An exciton in a polarizable monolayer

The Rytova–Keldysh attraction with screening length r₀ = 2 is v = ∫₀^∞ e^(−t) dt/√(r² + 4t²). In excitonic units the relative motion in the continuum plane has H = −½∇² + V, with V = −v. Enclose E, the lowest level with angular momentum m = 0.

Bounds are rounded outwards (lower ones down, upper ones up), and coefficients so as to lower each tangent and raise the parabola. Gaps and percentages come from the printed numbers.

Near 0, v ≈ 0.5 ln(2.246/r) + 0.25r, and far out v ≈ 1/r − 4/r³. Since V ≥ −1/r, the Coulomb level with no nodes, n = 1/2, gives E ≥ −1²/(2·0.5²) = −2. V is convex in 1/r, so it lies above its tangent at r = 0.82, −0.2956 − 0.3016/r. Hence E ≥ −0.2956 − 0.3016²/(2·0.5²) ≥ −0.4776. V is concave in r², so it lies below the parabola −0.5291 + 0.03819r² that touches at r = 1.9. Its frequency is ω = √0.07638, so E ≤ −0.5291 + ω ≤ −0.2527.

The positive function ψ = (r + 0.79)^(0.5767) exp(−0.83r) has
  Hψ/ψ = V − 0.34445 + 0.05/r + 0.843661/(r + 0.79) + 0.122058555/(r + 0.79)².
Interval arithmetic shows that this exceeds −0.381 everywhere, so by Barta's theorem E does too.
Some values, each from the unrounded v:
r | r·v | V | tangent | parabola | Hψ/ψ
0.05 | 0.0957 | −1.91 | −6.33 | −0.529 | −0.0816
0.2 | 0.251 | −1.25 | −1.80 | −0.528 | −0.373
0.4 | 0.379 | −0.949 | −1.05 | −0.523 | −0.373
0.8 | 0.538 | −0.672 | −0.673 | −0.505 | −0.376
1 | 0.592 | −0.592 | −0.597 | −0.491 | −0.377
2 | 0.755 | −0.377 | −0.446 | −0.376 | −0.379
4 | 0.881 | −0.220 | −0.371 | 0.0819 | −0.371
8 | 0.955 | −0.119 | −0.333 | 1.92 | −0.360

Temple's E ≥ ⟨H⟩ − variance/(ρ − ⟨H⟩) needs a floor ρ under all but one level of m = 0. The tangent at r = 3.3, with n = 3/2, gives −0.0506 − 0.6843²/(2·1.5²) ≥ −0.1547. That is used as ρ. The trial φ = (1 + r)exp(−r) has Hφ = (1 − 0.5r)exp(−r) + Vφ, so ⟨H⟩ ≈ 0.16666667 − 0.54043322 = −0.37376655, the first term being kinetic, with variance 0.00284. Subtracting 0.00284/0.219 gives E ≥ −0.387.

Lehmann's and Ritz's bounds from (1 + αr)exp(−αr), with a geometric sequence of α chosen afresh in each row. The moments (uncertified) are Ritz's, and the variance is that of the mixture with the highest Temple bound. Gaps are relative to the binding at the best upper bound.
functions | first α | ratio | ⟨r⟩ | ⟨v⟩ | variance | lower | upper | gap/binding | seconds, given the α
1 | 1 | – | 1.56 | 0.540 | 0.0028 | −0.387 | −0.373 | 0.037 | 0.06
2 | 0.88 | 3 | 1.70 | 0.521 | 6.0e-4 | −0.3768 | −0.3741 | 0.0072 | 0.02
3 | 0.88 | 2 | 1.65 | 0.528 | 3.6e-4 | −0.3761 | −0.3745 | 0.0043 | 0.03
5 | 0.9 | 2 | 1.64 | 0.530 | 2.5e-5 | −0.37472 | −0.37461 | 2.9e-4 | 0.04
8 | 0.9 | 2 | 1.64 | 0.530 | 7.1e-6 | −0.374638 | −0.374614 | 6.4e-5 | 0.07
12 | 0.9 | 1.5 | 1.63 | 0.530 | 3.6e-7 | −0.3746214 | −0.3746198 | 4.3e-6 | 0.09
17 | 0.6 | 1.5 | 1.63 | 0.530 | 1.3e-8 | −0.374619922 | −0.374619864 | 1.5e-7 | 0.1

So −0.374619922 ≤ E ≤ −0.374619864. Half of the variance comes from r < 0.091 with one function, and from r < 2.2e-4 with 17. Relative to the binding energy, the earlier lower bounds fall short of the best upper one by 434% (Coulomb), 27% (tangent) and 1.7% (Barta). With reduced mass 0.2 and mean permittivity 3, the units are 0.794 nm and 605 meV, and the binding is about 227 meV.

Varying r₀:
r₀ | tangent | parabola | lower | upper
0.7 | −0.862 | −0.372 | −0.65705 | −0.65703
1.4 | −0.592 | −0.293 | −0.45887 | −0.45885
2 | −0.4776 | −0.2527 | −0.37462 | −0.37461
2.8 | −0.3864 | −0.2149 | −0.30626 | −0.30624
5.6 | −0.2427 | −0.1477 | −0.19663 | −0.19661